Several small T2′ blocks in place of one large one: the phosphino radical with its P–H3 bond stretched to 2.00 Å, in 6-31G*

The phosphino radical (H₂P, SMILES [PH2]), with its P–H3 bond stretched from 1.39 to 2.00 Å. Its nuclei are fixed at these points, in Å:
P 0.105 −0.095 0
H2 −1.244 −0.437 0
H3 −0.339 1.855 0
We keep 7 electrons in 17 localized ROHF/6-31G* orbitals of the doublet, and freeze 10 core electrons. Filled in Hartree–Fock: 1 = s(P), 2 = σ(P–H2), 3 = σ(P–H3). Half filled: 4 = pz(P). Empty: 5 = σ*(P–H2), 6 = σ*(P–H3). Outer (empty, and beyond the valence shells): 7–15 = s, px, py, pz, dxy, dyz, dz², dxz, dx²−y² on P; 16 = s on H2; 17 = s on H3.

H is the Hamiltonian in these orbitals, defined by its integrals rounded to doubles, and E₀ is its lowest doublet energy, in this finite basis and not the continuum. Energies are in millihartree, measured from the Hartree–Fock energy, rounded to −341.77765 hartree. Hartree–Fock means the solution that our iterations reach, which need not be the lowest. Bounds are proved, rounding errors included, and other numbers are only computed. The bounds are rounded outwards, and the windows between them come from the printed numbers. A solve can stop short of its optimum, usually by under 0.1 millihartree, so two solves of the same program can differ slightly.

A lower bound L comes from a semidefinite program that writes H − L as a sum of squares, plus terms that vanish at this electron number and spin. The P, Q and G conditions supply the squares O†O in which O is a sum of terms a_p a_q (P), of terms a†_p a†_q (Q), or of terms a†_p a_q and a constant (G). The T2′ condition supplies (C + u)†(C + u) + (C + v)(C + v)†, whose three-body parts cancel. Here C is a sum of cubic terms a†_p a_q a_r, and u and v are sums of single annihilators. We take the state with S_z = S, and use the terms of T2′ that change S_z by ½. The dual program minimizes the energy over one- and two-electron density matrices that give the vanishing terms a zero mean and no allowed square a negative one. No real state need have these relaxed density matrices. A square's mean is a quadratic form in its coefficients, so each condition says that this form's matrix has no negative eigenvalue. To write it, we normal-order the terms with respect to Hartree–Fock, and count distinct products of spin-orbital operators as orthonormal.

An upper bound comes from a trial state, for which we try two or more choices of orbitals and starting point, suggested by a rough solve with T2′, and keep the most promising. Apart from the bound, we compute the state's second-order perturbation correction, from a random sample of its terms if there are too many to sum.

A selected-CI trial state of about 500,000 determinants in localized orbitals gives E₀ ≤ −133.1, and second-order perturbation theory would lower its energy by less than 0.01. P, Q and G give E₀ ≥ −159.0, so the window between the bounds is 25.9 wide.

The whole T2′ matrix has rows for 17³ = 4913 index triples pqr. It gives E₀ ≥ −134.0, a window of 0.9. Diagonalizing a matrix costs the cube of its size, so it can be cheaper to impose positivity on several smaller blocks of it, which may overlap. Each C then holds the triples of one block, with u and v ranging over all orbitals. We count the cost as the sum of the cubes of the blocks' sizes, relative to 4913³. Some blocks are built from these groups of orbitals. A group's change in occupation is the sum of |occupation − Hartree–Fock occupation| over its orbitals.
group | orbitals | change in occupation in the trial state
s(P) | 1 | 0.056
P–H bonds | 2, 3, 5, 6 | 0.346
pz(P) | 4 | 0.008
outer s | 7, 16, 17 | 0.011
outer p | 8–10 | 0.017
outer d | 11–15 | 0.039

We first compare some ways to form the blocks. For each block we give its number of triples, and its lowest eigenvalue at the relaxed density matrices of P, Q and G. Eigenvalues are in thousandths. A negative eigenvalue is a violation, and any above −0.05 is shown as 0. In a pattern such as o†oe, the letters say whether p, q and r are occupied (o) or empty (e) in Hartree–Fock, with q and r in either order, and ∗ is any orbital.

(a) One block for each group, holding the triples with p in that group.
s(P): 289, −2.3; P–H bonds: 1156, −12.0; pz(P): 289, −2.9; outer s: 867, −0.3; outer p: 867, 0; outer d: 1445, −1.6.
The cost is 0.050, and E₀ ≥ −153.8, a window of 20.7.

(b) One block for each group, holding the triples with q or r in that group.
s(P): 561, −2.4; P–H bonds: 2040, −16.7; pz(P): 561, −6.3; outer s: 1581, −0.5; outer p: 1581, −0.5; outer d: 2465, −4.0.
The cost is 0.27, and E₀ ≥ −144.1, a window of 11.0.

(c) One block for each group, holding the triples with both q and r in that group.
s(P): 17, 0; P–H bonds: 272, −7.3; pz(P): 17, 0; outer s: 153, 0; outer p: 153, 0; outer d: 425, 0.
The cost is 8.8×10⁻⁴, and E₀ ≥ −158.1, a window of 25.0.

(d) One block for each pattern of occupied and empty orbitals.
o†oo: 64, −1.8; o†oe: 416, −3.4; o†ee: 676, −7.1; e†oo: 208, −6.4; e†oe: 1352, −4.6; e†ee: 2197, −1.5.
The cost is 0.11, and E₀ ≥ −153.4, a window of 20.3.

(e) One block for occupied p and one for empty p.
o†∗∗: 1156, −24.6; e†∗∗: 3757, −10.0.
The cost is 0.46, and E₀ ≥ −142.3, a window of 9.2.

Of those with at least four blocks and a cost under 0.2, (d) is the best, so we start from it and merge blocks. Each round tries several pairs, and keeps the merger that gains most. The tables give the merged block's lowest and fifth-lowest eigenvalues, at the relaxed density matrices before the merger. A round's candidates are the mergers that keep the cost under 0.8. If there are more than ten, we find the five lowest eigenvalues for each, and try the seven with the lowest sum and three others at random. We stop once we have 96% of the whole matrix's gain, or when a round has fewer than two candidates.

Round 1, with the blocks B1 = o†oo, B2 = o†oe, B3 = o†ee, B4 = e†oo, B5 = e†oe and B6 = e†ee. We try 10 of the 15 candidates.
merger | triples | lowest eigenvalue | fifth
B1+B2 | 480 | −9.3 | −3.6
B1+B3 | 740 | −8.9 | −4.4
B1+B4 | 272 | −4.5 | −2.8
B1+B5 | 1416 | −5.0 | −3.4
B2+B3 | 1092 | −15.8 | −5.4
B2+B4 | 624 | −4.8 | −2.8
B2+B5 | 1768 | −7.3 | −3.1
B2+B6 | 2613 | −2.4 | −1.5
B3+B4 | 884 | −2.0 | −0.4
B3+B5 | 2028 | −6.3 | −3.1
Gains (here and below, from the unrounded bounds), largest first: B2+B3 4.3, B2+B5 3.9, B3+B5 3.8, B1+B4 3.4, B2+B4 1.8, B1+B3 1.5, B1+B5 1.4, B2+B6 0.67, B1+B2 0.56, B3+B4 0.41.
With B2+B3 the cost is 0.12, and E₀ ≥ −149.1, a window of 16.0.

Round 2, with the blocks B1 = o†oo, B2 = o†oe + o†ee, B3 = e†oo, B4 = e†oe and B5 = e†ee.
merger | triples | lowest eigenvalue | fifth
B1+B2 | 1156 | −9.3 | −5.1
B1+B3 | 272 | −2.5 | −1.2
B1+B4 | 1416 | −4.2 | −2.2
B1+B5 | 2261 | −1.1 | −0.2
B2+B3 | 1300 | −4.1 | −2.0
B2+B4 | 2444 | −5.3 | −3.3
B2+B5 | 3289 | −4.4 | −3.0
B3+B4 | 1560 | −4.7 | −2.3
B3+B5 | 2405 | −1.9 | −0.7
B4+B5 | 3549 | −2.5 | −1.4
Gains, largest first: B2+B4 5.0, B3+B4 4.0, B2+B5 3.3, B1+B2 2.2, B2+B3 2.2, B1+B3 1.7, B4+B5 1.4, B3+B5 1.1, B1+B4 0.77, B1+B5 0.12.
With B2+B4 the cost is 0.21, and E₀ ≥ −144.1, a window of 11.0.

Round 3, with the blocks B1 = o†oo, B2 = o†oe + o†ee + e†oe, B3 = e†oo and B4 = e†ee.
merger | triples | lowest eigenvalue | fifth
B1+B2 | 2508 | −6.5 | −3.4
B1+B3 | 272 | −0.9 | −0.4
B1+B4 | 2261 | −0.1 | 0
B2+B3 | 2652 | −3.6 | −1.5
B3+B4 | 2405 | −0.6 | −0.3
Gains, largest first: B2+B3 4.8, B1+B2 2.6, B1+B3 0.79, B3+B4 0.34, B1+B4 0.00.
With B2+B3 the cost is 0.25, and E₀ ≥ −139.3, a window of 6.2.

Round 4, with the blocks B1 = o†oo, B2 = o†oe + o†ee + e†oo + e†oe and B3 = e†ee.
merger | triples | lowest eigenvalue | fifth
B1+B2 | 2716 | −4.7 | −2.6
B1+B3 | 2261 | 0 | 0
Gains, largest first: B1+B2 4.1, B1+B3 0.00.
With B1+B2 the cost is 0.26, and E₀ ≥ −135.2, a window of 2.1.

Leaving aside the mergers that we didn't keep, the choices that nothing as cheap beats are, in order of cost, (c), (a), (d), round 1, round 2, round 3, round 4 and the whole matrix, whose cost is 1.